Local energies for a lattice exciton on the complete bipartite graph of 3 + 4 sites

The bonds ⟨ij⟩ are 1–4, 1–5, 1–6, 1–7, 2–4, 2–5, 2–6, 2–7, 3–4, 3–5, 3–6, 3–7. An electron hops with amplitude −t and a hole with −t′. They have energy U on the same site and V on bonded sites. Enclose the lowest eigenvalue E₀ for
  (a) t = 1; t′ = 1; U = −4; V = −1
  (b) t = 1; t′ = 1; U = −12; V = −1
  (c) t = 1; t′ = 4; U = −8; V = 0

Bounds are rounded outwards (lower ones down, upper ones up). Percentages come from the rounded numbers as printed.

(a) Let ψ depend on the particles' sites, in the order named. No off-diagonal element is positive, so by Perron–Frobenius some ground state is nonnegative and has every symmetry. Up to the site permutations (4 5 6 7), (1 2), (1 3) and (4 5), the amplitudes (with their weights) are ψ₁ on [1,1] (3), ψ₂ on [1,2] (6), ψ₃ on [1,4] (12), ψ₄ on [4,1] (12), ψ₅ on [4,4] (4), ψ₆ on [4,5] (12). The weight w counts the configurations that share an amplitude. H is symmetric for the squared norm Σ wψ², and ⟨H⟩ = Σ wψ(Hψ)/Σ wψ². On the amplitudes, H acts as
  (Hψ)₁ = −4ψ₁ − 4ψ₃ − 4ψ₄
  (Hψ)₂ = −4ψ₃ − 4ψ₄
  (Hψ)₃ = −ψ₁ − 2ψ₂ − ψ₃ − ψ₅ − 3ψ₆
  (Hψ)₄ = −ψ₁ − 2ψ₂ − ψ₄ − ψ₅ − 3ψ₆
  (Hψ)₅ = −3ψ₃ − 3ψ₄ − 4ψ₅
  (Hψ)₆ = −3ψ₃ − 3ψ₄
The row sums are −12, −8, −8, −8, −10, −6, so E₀ ≥ −12 (Gershgorin).

For any positive ψ, the lowest level is a weighted average of the entry-by-entry ratios Hψ/ψ, as the overlap of ψ with that nonnegative ground state shows. So the least ratio is a lower bound (Barta), while ⟨H⟩ is an upper bound. ψ = (5, 3, 3, 3, 4, 2) gives Hψ = (−44, −24, −24, −24, −34, −18), with ratios −8.8, −8, −8, −8, −8.5, −9. The least gives E₀ ≥ −9, and ⟨H⟩ = (−660 − 432 − 864 − 864 − 544 − 432)/(75 + 54 + 108 + 108 + 64 + 48) = −3796/457 ≤ −8.3063.

ψ = (20, 11, 11, 11, 15, 8) gives Hψ = (−168, −88, −92, −92, −126, −66), with ratios of about −8.4, −8, −8.36, −8.36, −8.4, −8.25. The least gives E₀ ≥ −42/5 = −8.4, and ⟨H⟩ = (−10080 − 5808 − 12144 − 12144 − 7560 − 6336)/(1200 + 726 + 1452 + 1452 + 900 + 768) = −3004/361 ≤ −8.3213.

ψ = (48, 25, 26, 26, 36, 19) gives Hψ = (−400, −208, −217, −217, −300, −156), with ratios of about −8.33, −8.32, −8.35, −8.35, −8.33, −8.21. The least gives E₀ ≥ −217/26 ≥ −8.3462, and ⟨H⟩ = (−57600 − 31200 − 67704 − 67704 − 43200 − 35568)/(6912 + 3750 + 8112 + 8112 + 5184 + 4332) ≤ −8.3230.

Hence −8.3462 ≤ E₀ ≤ −8.3230, a gap of 0.54% of the trial energy's depth below the best unsymmetrized configuration (at −4). Numerically (uncertified) E₀ ≈ −8.3232, so the lower bound has over 99% of the slack.

(b) Now
  (Hψ)₁ = −12ψ₁ − 4ψ₃ − 4ψ₄
  (Hψ)₂ = −4ψ₃ − 4ψ₄
  (Hψ)₃ = −ψ₁ − 2ψ₂ − ψ₃ − ψ₅ − 3ψ₆
  (Hψ)₄ = −ψ₁ − 2ψ₂ − ψ₄ − ψ₅ − 3ψ₆
  (Hψ)₅ = −3ψ₃ − 3ψ₄ − 12ψ₅
  (Hψ)₆ = −3ψ₃ − 3ψ₄
The row sums are −20, −8, −8, −8, −18, −6, so E₀ ≥ −20.

ψ = (4, 1, 1, 1, 3, 1) gives Hψ = (−56, −8, −13, −13, −42, −6), with ratios −14, −8, −13, −13, −14, −6. The least gives E₀ ≥ −14, and ⟨H⟩ = (−672 − 48 − 156 − 156 − 504 − 72)/(48 + 6 + 12 + 12 + 36 + 12) = −268/21 ≤ −12.7619.

ψ = (10, 2, 2, 2, 8, 1) gives Hψ = (−136, −16, −27, −27, −108, −12), with ratios −13.6, −8, −13.5, −13.5, −13.5, −12. The least gives E₀ ≥ −68/5 = −13.6, and ⟨H⟩ = (−4080 − 192 − 648 − 648 − 3456 − 144)/(300 + 24 + 48 + 48 + 256 + 12) = −573/43 ≤ −13.3255.

ψ = (84, 9, 15, 15, 63, 7) gives Hψ = (−1128, −120, −201, −201, −846, −90), with ratios of about −13.43, −13.33, −13.4, −13.4, −13.43, −12.86. The least gives E₀ ≥ −94/7 ≥ −13.4286, and ⟨H⟩ = (−284256 − 6480 − 36180 − 36180 − 213192 − 7560)/(21168 + 486 + 2700 + 2700 + 15876 + 588) ≤ −13.4162.

Hence −13.4286 ≤ E₀ ≤ −13.4162, a gap of 0.88% of the trial energy's depth below the best unsymmetrized configuration (at −12). Numerically E₀ ≈ −13.4166, so the lower bound has 97% of the slack.

(c) Now
  (Hψ)₁ = −8ψ₁ − 16ψ₃ − 4ψ₄
  (Hψ)₂ = −16ψ₃ − 4ψ₄
  (Hψ)₃ = −4ψ₁ − 8ψ₂ − ψ₅ − 3ψ₆
  (Hψ)₄ = −ψ₁ − 2ψ₂ − 4ψ₅ − 12ψ₆
  (Hψ)₅ = −3ψ₃ − 12ψ₄ − 8ψ₅
  (Hψ)₆ = −3ψ₃ − 12ψ₄
The row sums are −28, −20, −16, −19, −23, −15, so E₀ ≥ −28.

ψ = (5, 3, 3, 3, 4, 3) gives Hψ = (−100, −60, −57, −63, −77, −45), with ratios −20, −20, −19, −21, −19.25, −15. The least gives E₀ ≥ −21, and ⟨H⟩ = (−1500 − 1080 − 2052 − 2268 − 1232 − 1620)/(75 + 54 + 108 + 108 + 64 + 108) = −9752/517 ≤ −18.8626.

ψ = (19, 12, 11, 10, 14, 8) gives Hψ = (−368, −216, −210, −195, −265, −153), with ratios of about −19.37, −18, −19.09, −19.5, −18.93, −19.125. The least gives E₀ ≥ −39/2 = −19.5, and ⟨H⟩ = (−20976 − 15552 − 27720 − 23400 − 14840 − 14688)/(1083 + 864 + 1452 + 1200 + 784 + 768) ≤ −19.0499.

ψ = (45, 26, 25, 24, 33, 19) gives Hψ = (−856, −496, −478, −457, −627, −363), with ratios of about −19.02, −19.08, −19.12, −19.04, −19, −19.11. The least gives E₀ ≥ −19.12, and ⟨H⟩ = (−115560 − 77376 − 143400 − 131616 − 82764 − 82764)/(6075 + 4056 + 7500 + 6912 + 4356 + 4332) ≤ −19.0629.

Hence −19.12 ≤ E₀ ≤ −19.0629, a gap of 0.52% of the trial energy's depth below the best unsymmetrized configuration (at −8). Numerically E₀ ≈ −19.0631, so the lower bound has over 99% of the slack.